Certifying the spin gap of a 12-site piece of the square lattice in the Hubbard model

The sites, with one orbital each, lie on a square grid:

 1   2   3   4   5
 6   7   8       9
10  11  12

The 15 nearest-neighbour bonds are 1–2–3–4–5, 6–7–8, 10–11–12, 1–6, 2–7, 3–8, 5–9, 6–10, 7–11 and 8–12. The Hamiltonian is H = −t Σ hᵢⱼ + U Σ nᵢ↑nᵢ↓, where hᵢⱼ = Σσ (c†ᵢσ cⱼσ + h.c.) hops along a bond. Here t = 1 and U = 4, so energies are in units of t.

For 11 electrons in this finite lattice model, E(S) is the lowest energy with total spin S. Which spin lies lowest, and by how much?

Bounds are rounded outwards (lower ones down, upper ones up). Gaps and ratios come from the rounded numbers.

The one-electron levels are ±2.858, ±1.772, ±1.414, ±1.240, ±0.390 and 0 (twice), so 11 free electrons leave an open shell, with one in the two orbitals at 0. That level is spanned by |2⟩ − |6⟩ − |8⟩ + |11⟩ and |1⟩ − |7⟩ + |12⟩, which share no site. The table has the first four of the six possible spins.

S | multiplets | free electrons | E(S) ≤ (Lanczos vector)
1/2 | 339,768 | −15.35 | −8.604
3/2 | 283,140 | −14.96 | −8.378
5/2 | 94,380 | −13.33 | −7.620
7/2 | 13,728 | −10.67 | −6.396

The trial states suggest Δ = E(3/2) − E(1/2) ≈ 0.226, but a positive lower bound on Δ needs a lower bound on E(3/2) above −8.604. We minimize ⟨H⟩ over moments for which ⟨A†B⟩ is a positive semidefinite matrix, and verify the dual solution in interval arithmetic. The sector enters as ⟨A†Z⟩ = 0 for Z = Σnᵢ − 11 and the total Sᶻ − S and S⁺, which annihilate a multiplet's top state. Moments are averaged over the symmetry (1↔12, 2↔8, 6↔11). Rung 0 draws A and B from 1, cᵢσ, nᵢ, nᵢ↑nᵢ↓, cᵢ↑cᵢ↓ and the spins Sᵢ, and each later rung adds a family, all together with adjoints, spin-rotated images and i ↔ j.

rung | added | moments | seconds | E(1/2) ≥ | E(3/2) ≥ | Δ ≥ | Δ ≤
0 | – | 564 and 564 | 0.6 | −15.350 | −14.960 | −6.356 | 6.972
1 | nᵢ↓cᵢ↑ on the 12 sites | 810 and 810 | 1.1 | −10.334 | −9.933 | −1.329 | 1.956
2 | Sᶻᵢcⱼ↑ + S⁻ᵢcⱼ↓ on the 15 bonds | 1918 and 1918 | 7.7 | −9.571 | −9.208 | −0.604 | 1.193
3 | c†ⱼ↓cᵢ↑cᵢ↓ on the 15 bonds | 3668 and 3668 | 33 | −9.547 | −9.183 | −0.579 | 1.169

No rung proves Δ > 0: the last leaves 0.805 between the bounds on E(3/2), which is 3.6 times the expected gap. The differences of each rung's two lower bounds, 0.401, 0.363 and 0.364 from rung 1 on, are only estimates. At rung 2, a rotation-invariant mixture with only ⟨S²⟩ ≥ 15/4 has 966 moments and gives E(3/2) ≥ −9.621, a loss of 0.413. Keeping Sᶻ = 3/2 but dropping the condition on S⁺ gives −9.209, a loss of 0.001.

Some uncertified moments at rung 3, beside the symmetry-averaged trial states', are:

moment | S = 1/2, optimum | S = 1/2, trial | S = 3/2, optimum | S = 3/2, trial
⟨Sᶻ₁⟩ | 0.077 | 0.087 | 0.182 | 0.173
⟨Sᶻ₂⟩ | 0.029 | −0.040 | 0.107 | 0.149
⟨Sᶻ₃⟩ | 0.019 | 0.021 | 0.067 | −0.017
⟨Sᶻ₄⟩ | 0.041 | 0.138 | 0.139 | 0.165
⟨Sᶻ₅⟩ | −0.008 | −0.068 | −0.018 | −0.077
⟨Sᶻ₆⟩ | 0.023 | −0.069 | 0.087 | 0.118
⟨Sᶻ₇⟩ | 0.084 | 0.103 | 0.180 | 0.241
⟨Sᶻ₉⟩ | 0.059 | 0.193 | 0.227 | 0.204
⟨h₁₂⟩ | 0.909 | 0.897 | 0.856 | 0.878
⟨h₁₆⟩ | 0.886 | 0.840 | 0.864 | 0.850
⟨h₂₃⟩ | 0.786 | 0.793 | 0.811 | 0.789
⟨h₂₇⟩ | 0.712 | 0.642 | 0.674 | 0.619
⟨h₃₄⟩ | 1.022 | 0.999 | 0.905 | 1.012
⟨h₄₅⟩ | 0.969 | 0.965 | 1.038 | 0.933
⟨h₅₉⟩ | 1.184 | 1.189 | 1.063 | 1.188
⟨h₆₇⟩ | 0.650 | 0.616 | 0.660 | 0.594
electrons per orbital at −1.240 | 1.740 | 1.732 | 1.690 | 1.720
electrons per orbital at −0.390 | 1.310 | 0.950 | 1.074 | 0.959
electrons per orbital at 0.000 | 0.796 | 0.999 | 0.859 | 0.990
electrons per orbital at 0.390 | 0.386 | 0.216 | 0.560 | 0.244
electrons per orbital at 1.240 | 0.170 | 0.183 | 0.183 | 0.189

For other values of U the first rungs give these lower bounds on Δ.

U | E(1/2) ≤ | E(3/2) ≤ | difference | rung 1 | rung 2
−8 | −46.093 | −40.760 | 5.333 | 3.096 | 3.568
−2 | −21.215 | −20.226 | 0.989 | 0.403 | 0.530
1 | −13.078 | −12.799 | 0.279 | 0.056 | 0.158
2 | −11.215 | −10.987 | 0.228 | −0.472 | −0.139
8 | −6.093 | −5.854 | 0.239 | −2.019 | −0.954
16 | −4.365 | −4.230 | 0.135 | −2.302 | −1.079